Free energy of the Ising ferromagnet on the stacked Lieb lattice

The infinite stacked Lieb lattice has sites A, B and C in each cell (x,y,z). The bonds are A–A(0,0,1), A–B, A–B(−1,0,0), A–C, A–C(0,−1,0), B–B(0,0,1), C–C(0,0,1) and their translates, where a bare letter means cell 0. Each site has a spin + or −, and δᵢⱼ is 1 for equal spins and 0 otherwise. The Boltzmann weight has a factor (3/2)^δᵢⱼ for each bond. Up to a shift of the energy's zero, that is H = −ΣJσᵢσⱼ with βJ = 0.203. Z sums these weights on a box of N sites with free boundaries. Bound p = lim (ln Z)/N, which is −βf per site.

Bounds are rounded outwards (lower ones down, upper ones up). Gaps and percentages come from the printed numbers.

The best product state found is uniform. By Gibbs–Bogoliubov, p is at least any state's entropy plus its mean log weight, here ln 2 + (7/6) ln(3/2), so p ≥ 1.1661.

Order the sites by z, then y, then x, then letter, and write the weight as a product of one factor W per site, which depends on that site and on a few earlier ones, its shield. Summing over the last site turns its W into a number R(shield), and so on backwards, so each site multiplies Z by between min R and max R. Moving a positive factor from some sites in one W to their translates in another leaves p unchanged, and can make R more even. Each site is numbered 0, and its shield 1, 2, … is the first k of its list, but always includes those before the semicolon, with which it interacts.
A: B(−1,0,0), C(0,−1,0), A(0,0,−1); C(0,0,−1), B(0,0,−1), C(1,−1,0), A(0,1,−1), A(1,0,−1), A(−1,0,0), A(0,−1,0), B(0,1,−1), C(1,0,−1)
B: A, B(0,0,−1); C(1,−1,0), A(1,0,−1), C(1,0,−1), B(1,0,−1), C(2,−1,0), A(1,1,−1), A(2,0,−1), C(0,−1,0), B(−1,0,0), A(1,−1,0)
C: A, C(0,0,−1); A(0,1,−1), B(0,1,−1), C(0,1,−1), B(−1,1,−1), C(−1,0,0), A(1,1,−1), A(0,2,−1), B, A(−1,1,−1), B(−1,0,0)
Shield states are listed up to reversing all spins.

With nothing moved, only the sites that interact with site 0 matter.
A: W = (3/2)^(δ₀₁ + δ₀₂ + δ₀₃), so R(+++) = 27/8 + 1 = 35/8, R(++−) = R(+−+) = R(+−−) = 9/4 + 3/2 = 15/4.
B: W = (3/2)^(δ₀₁ + δ₀₂), so R(++) = 9/4 + 1 = 13/4, R(+−) = 2×3/2 = 3.
C: W = (3/2)^(δ₀₁ + δ₀₂), so R(++) = 9/4 + 1 = 13/4, R(+−) = 2×3/2 = 3.
Hence 15/4 × 3 × 3 ≤ e^(3p) ≤ 35/8 × 13/4 × 13/4, and 1.172 ≤ p ≤ 1.278.

At k = 3, move factors from 1,2 of A to 0,3 of B and 2,3 of A to 0,3 of C.
A: W = (3/2)^(δ₀₁ + δ₀₂ + δ₀₃) · (11/12)^(δ₁₂ + δ₂₃), so R(+++) = 2.836 + 0.840 = 3.676, R(++−) = R(+−−) = 2.063 + 1.375 = 3.438, R(+−+) = 2.250 + 1.500 = 3.750.
B: W = (3/2)^(δ₀₁ + δ₀₂) · (12/11)^δ₀₃, so R(+++) = 27/11 + 1 = 38/11, R(++−) = 9/4 + 12/11 = 147/44, R(+−+) = R(+−−) = 18/11 + 3/2 = 69/22.
C: W = (3/2)^(δ₀₁ + δ₀₂) · (12/11)^δ₀₃, so R(+++) = 27/11 + 1 = 38/11, R(++−) = 9/4 + 12/11 = 147/44, R(+−+) = R(+−−) = 18/11 + 3/2 = 69/22.
Hence, rounding outwards, 3.437 × 69/22 × 69/22 ≤ e^(3p) ≤ 3.750 × 38/11 × 38/11, and 1.173 ≤ p ≤ 1.268.

At k = 4, move factors from 1,2 of A to 0,3 of B; 1,3 of A to 0,4 of B; 2,3 of A to 0,3 of C; 3,4 of A to 1,0 of C and 1,2 of C to 0,4 of A.
A: W = (3/2)^(δ₀₁ + δ₀₂ + δ₀₃) · (14/15)^δ₁₂ · (12/13)^(δ₁₃ + δ₂₃) · (65/66)^δ₃₄ · (14/13)^δ₀₄, so R(++++) = 2.847 + 0.783 = 3.630, R(+++−) = 2.684 + 0.856 = 3.540, R(++−+) = 2.262 + 1.400 = 3.662, R(++−−) = 2.068 + 1.485 = 3.553, R(+−++) = R(+−−−) = 2.2028 + 1.3636 ≈ 3.566, R(+−+−) = R(+−−+) = 2.077 + 1.491 = 3.568.
B: W = (3/2)^(δ₀₁ + δ₀₂) · (15/14)^δ₀₃ · (13/12)^δ₀₄, so R(++++) = 585/224 + 1 = 809/224, R(+++−) = 135/56 + 13/12 = 587/168, R(++−+) = 39/16 + 15/14 = 393/112, R(++−−) = 9/4 + 65/56 = 191/56, R(+−++) = R(+−−−) = 195/112 + 3/2 = 363/112, R(+−+−) = R(+−−+) = 45/28 + 13/8 = 181/56.
C: W = (3/2)^(δ₀₁ + δ₀₂) · (13/12)^δ₀₃ · (66/65)^δ₀₁ · (13/14)^δ₁₂, so R(++++) = R(+++−) = 1287/560 + 13/14 = 1807/560, R(++−+) = R(++−−) = 297/140 + 169/168 = 2627/840, R(+−++) = R(+−+−) = 33/20 + 3/2 = 63/20, R(+−−+) = R(+−−−) = 99/65 + 13/8 = 1637/520.
Hence, rounding outwards, 3.540 × 181/56 × 2627/840 ≤ e^(3p) ≤ 3.662 × 809/224 × 1807/560, and 1.192 ≤ p ≤ 1.252.

At k = 5, move factors from 1,2 of A to 0,3 of B; 1,3 of A to 0,4 of B; 2,3 of A to 0,3 of C; 3,4 of A to 1,0 of C; 1,2 of B to 0,5 of A; 2,4 of B to 1,0 of A and 1,2 of C to 0,4 of A.
A: W = (3/2)^(δ₀₁ + δ₀₂ + δ₀₃) · (13/14)^(−δ₀₄ + δ₁₂) · (12/13)^(−δ₀₅ + δ₁₃ + δ₂₃) · (35/36)^δ₃₄ · (33/32)^δ₀₁, so R(+++++) = 3.893, R(++++−) = 3.717, R(+++−+) = 3.835, R(+++−−) = 3.677, R(++−++) = 2.514 + 1.393 = 3.907, R(++−+−) = 3.829, R(++−−+) = 3.728, R(++−−−) = 2.095 + 1.580 = 3.675, R(+−+++) = 3.776, R(+−++−) = 3.701, R(+−+−+) = 3.811, R(+−+−−) = 3.757, R(+−−++) = 3.743, R(+−−+−) = 3.788, R(+−−−+) = 3.678, R(+−−−−) = 3.744.
B: W = (3/2)^(δ₀₁ + δ₀₂) · (14/13)^δ₀₃ · (13/12)^(δ₀₄ − δ₁₂) · (32/33)^δ₂₄, so R(+++++) = R(++++−) = 3.245, R(+++−+) = R(+++−−) = 3.237, R(++−++) = R(++−+−) = 3.146, R(++−−+) = R(++−−−) = 3.154, R(+−+++) = R(+−++−) = 1.750 + 1.500 = 3.250, R(+−+−+) = R(+−+−−) = 1.566 + 1.576 = 3.142, R(+−−++) = R(+−−+−) = 3.240, R(+−−−+) = R(+−−−−) = 3.152.
C: W = (3/2)^(δ₀₁ + δ₀₂) · (13/12)^δ₀₃ · (36/35)^δ₀₁ · (13/14)^δ₁₂, so R(++−++) = R(++−+−) = R(++−−+) = R(++−−−) = 2.149 + 1.006 = 3.155, R(+−+++) = R(+−++−) = R(+−+−+) = R(+−+−−) = 1.671 + 1.500 = 3.171, R(+−−++) = R(+−−+−) = R(+−−−+) = R(+−−−−) = 1.543 + 1.625 = 3.168, and otherwise R = 3.257.
Hence, rounding outwards, 3.674 × 3.142 × 3.154 ≤ e^(3p) ≤ 3.907 × 3.250 × 3.257, and 1.198 ≤ p ≤ 1.241.

Next, arbitrary moved factors are optimized for each side separately, the lower one by a local search. The upper bound is then the Markov entropy decomposition, which replaces the entropy per site by that of a site given its shield. Gaps are relative to Δ = p − 1.1662, the gain over uniformly random states, which is 0.0505 at the midpoint of the best bounds.
k | shield states | p ≥ | p ≤ | gap/Δ | time
2 | 8 | 1.172 | 1.278 | 210% | 0.07 s
3 | 12 | 1.174 | 1.256 | 162% | 0.09 s
4 | 24 | 1.195 | 1.241 | 91% | 0.09 s
5 | 48 | 1.205 | 1.228 | 46% | 0.1 s
6 | 96 | 1.209 | 1.225 | 32% | 0.1 s
8 | 384 | 1.2125 | 1.2218 | 18% | 0.3 s
10 | 1,536 | 1.2136 | 1.2205 | 14% | 1 s
12 | 6,144 | 1.2142 | 1.2192 | 9.9% | 6 s

Adding B(0,0,−1) for A, C(1,0,−1) for B and C(0,1,−1) for C at k = 5 divides the gap by 2.0, while adding C(1,−1,0) for B and A(0,1,−1) for C at k = 3 removes 23% of it. The Bethe approximation, 1.2138, lies 0.79% of Δ below the best lower bound. At k = 8, the upper bound is 1.278 with nothing moved, no better with one-site factors, 1.2221 with pairs, no better with triples and 1.2218 with four-site factors, as with all factors.

The local distribution that attains the k = 12 upper bound has, uncertified, ⟨δᵢⱼ⟩ = 0.625, against 0.500 in the product state. With the weight (3/2)^(δᵢⱼ) changed to w^(δᵢⱼ), the bounds on p are these.
w | product state ≥ | k = 8 ≥ | k = 8 ≤
8/7 | 0.848 | 0.85411 | 0.85422
5/4 | 0.953 | 0.96784 | 0.96867
4/3 | 1.028 | 1.0524 | 1.0548
3/2 | 1.166 | 1.2125 | 1.2218
5/3 | 1.317 | 1.361 | 1.386
2 | 1.669 | 1.681 | 1.708
3 | 2.572 | 2.5731 | 2.5755